Is there a gap in a qubit chain with the moves 001 ↔ 100 and 011 ↔ 110?

Each site of an infinite chain has the states |0⟩, |1⟩, and H = Σhᵢ, where hᵢ acts on 3 consecutive sites as P₁ + P₂ + P₃, with orthogonal projectors on
P₁: 3|001⟩ − 2|100⟩
P₂: |011⟩ − 2|110⟩
P₃: the span of |000⟩, |101⟩
Bound Δ, the infimum of the positive spectrum over all finite defects and domain walls between zero-energy states.

All bounds are rounded outwards (lower ones down, upper ones up). The percentage width comes from the printed bounds, as does the percentage after “at least”, which is rounded down.

The moves conserve the count N(1). Up to period 3, the repeating pattern on which no term acts is 1.

Upper bounds. H maps a finite defect in such patterns only to other shapes and positions of it, and any positive level among these is at least Δ (z is the Bloch phase per step, tried at ±1). A search of hundreds of defects for low levels gave these examples:
- …111 0 111… only hops, in steps of 2. On it 5H = 10 − 2z − 2z⁻¹. At z = 1 this is 6/5.
- …111 00 111… reaches more than 1000 shapes. Keeping 3, 10, 40, 200, 1000 of them, always adding the narrowest neighbour (widths up to 6, 20, 80, 400, 2000), and minimizing ⟨H²⟩/⟨H⟩, which ignores zero modes, gives Δ ≤ 0.8622, 0.8580, 0.8580, 0.8580, 0.8580, the last at z = 1.

On 4 sites, h₁+h₂ splits the strings on which it acts into connected classes:
0000: 2
0001 0100: [[22,−6], [−6,4]]/13, characteristic polynomial 13x² − 26x + 4, eigenvalues (13 − 3√13)/13, (13 + 3√13)/13
0010 1000: [[9,−6], [−6,17]]/13, characteristic polynomial 13x² − 26x + 9, eigenvalues (13 − 2√13)/13, (13 + 2√13)/13
0011 0110 1001 1100: [[58,−26,−30,0], [−26,65,0,−26], [−30,0,65,−30], [0,−26,−30,72]]/65, characteristic polynomial (x − 1)²(4225x² − 8450x + 1024), eigenvalues (65 − √3201)/65, 1 (×2), (65 + √3201)/65
0101 (and 1 more with this spectrum): 1
0111 1101: [[1,−2], [−2,9]]/5, characteristic polynomial 5x² − 10x + 1, eigenvalues (5 − 2√5)/5, (5 + 2√5)/5
1011 1110: [[6,−2], [−2,4]]/5, characteristic polynomial 5x² − 10x + 4, eigenvalues (5 − √5)/5, (5 + √5)/5

On 5 sites, h₁+h₂+h₃ has these classes:
00000: 3
00001 00100 10000: [[35,−6,0], [−6,13,−6], [0,−6,30]]/13, characteristic polynomial 169x³ − 1014x² + 1823x − 870, eigenvalues 0.753, 2.41, 2.84
00010 01000 (and 1 more with this spectrum): [[22,−6], [−6,17]]/13, eigenvalues 1, 2
00011 00110 01001 01100 10010 11000: [[123,−26,−30,0,0,0], [−26,110,0,−26,−30,0], [−30,0,65,−30,0,0], [0,−26,−30,85,0,−26], [0,−30,0,0,65,−30], [0,0,0,−26,−30,137]]/65, eigenvalues 0.346, 0.738, 1.42, 1.63, …
00101 10001 10100: [[22,−6,0], [−6,26,−6], [0,−6,17]]/13, eigenvalues 1, 20/13, 32/13
00111 01101 10011 10110 11001 11100: [[58,−26,−30,0,0,0], [−26,130,0,0,−26,0], [−30,0,78,−26,−30,0], [0,0,−26,130,0,−26], [0,−26,−30,0,117,−30], [0,0,0,−26,−30,72]]/65, eigenvalues 0.308, 0.799, 1.36, 1.69, …
01010: 1
01011 01110 11010: [[6,−2,0], [−2,5,−2], [0,−2,9]]/5, eigenvalues 3/5, 7/5, 2
01111 11011 11110: [[1,−2,0], [−2,10,−2], [0,−2,4]]/5, characteristic polynomial 25x³ − 75x² + 46x − 4, eigenvalues 0.104, 0.701, 2.19
10101: 2

A short certificate, checked exactly, is M = 0.09{h₁,h₂} + 0.42{h₂,h₃} + 0.49{h₃,h₄} + 0.32{h₁,h₃} + 0.68{h₂,h₄} + {h₁,h₄} + ΣᵢΣ_P aᵢ(P) Pᵢ ≥ 0, where h = ΣP:
projector | a₁, a₂, a₃, a₄ | 1 − Σa
P₁ | 0.15, 0.2, 0.55, −0.37 | 0.47
P₂ | 0.04, 0.1, 0.17, 0.22 | 0.47
P₃ | 0.15, 0.3, 0.25, −0.17 | 0.47
The anticommutators have total weight 1 at each distance up to 3, as in H², and farther terms commute and have products ≥ 0. So the translates of M add up to at most H² − 0.47H, and Δ ≥ 0.47.

Lower bounds. Let εₘ be the least nonzero level of m consecutive terms with open ends. Terms more than 2 apart commute, so their products are ≥ 0, and ‖h‖ ≤ 1. Squaring the block and adding its translates, as Knabe did, then gives Δ ≥ (mεₘ − 2²)/(m − 2), which no length below makes positive. More flexibly, a semidefinite program makes Σᵢⱼhᵢhⱼ/(m − |i − j|) − γΣhᵢ/m + Y⊗1 − 1⊗Y ≥ 0 on the block, where Y acts on the excited states of m − 1 terms, within each class of strings that they connect. Over all translates Y cancels and only distant products are missing, so H² ≥ γH and Δ ≥ γ.
m | largest matrix | εₘ ≥ | in the class of | unknowns in Y | γ | seconds
3 | 6 | 0.1039 | 01111 | 25 | 0.255 | 0.04
4 | 9 | 0.1108 | 011111 | 75 | 0.704 | 0.05
5 | 18 | 0.1107 | 0111111 | 231 | 0.810 | 0.1
6 | 36 | 0.1110 | 01111111 | 763 | 0.841 | 0.3
7 | 60 | 0.1110 | 011111111 | 2577 | 0.8539 | 4
8 | 100 | 0.1111 | 0111111111 | – | not run | 0.05
9 | 200 | 0.1111 | 01111111111 | – | not run | 0.1

What mattered at m = 6. Each version of that inequality is limited by a worst block state (uncertified), whose products at distance 0, 1, … add up to about the best γ, in units of its energy. With Y = 0 it has 53, 42, 3, 2, <1, ≈0% of its energy on successive terms, whereas Y forces equal shares.
version | % of its energy in the leading parts of h | products by distance | γ
Y = 0 | P₂: 57, P₃: 43 | 1.000, −0.933, −0.164, ≈0, ≈0, ≈0 | none
no products beyond distance 2 | P₂: 58, P₃: 34, P₁: 8 | 1.000, −0.478, −0.134 | 0.387
full | P₂: 72, P₃: 20, P₁: 8 | 1.000, −0.335, −0.152, 0.213, 0.102, 0.013 | 0.841

So 0.8539 ≤ Δ ≤ 0.8580, a width of 0.48% of the upper bound. The level ε₉ ≤ 0.1112, with 53, 42, 3, 2, <1, <1, ≈0, ≈0, ≈0% of its energy on successive terms, lies at least 86% below Δ: the ends put it inside the bulk gap.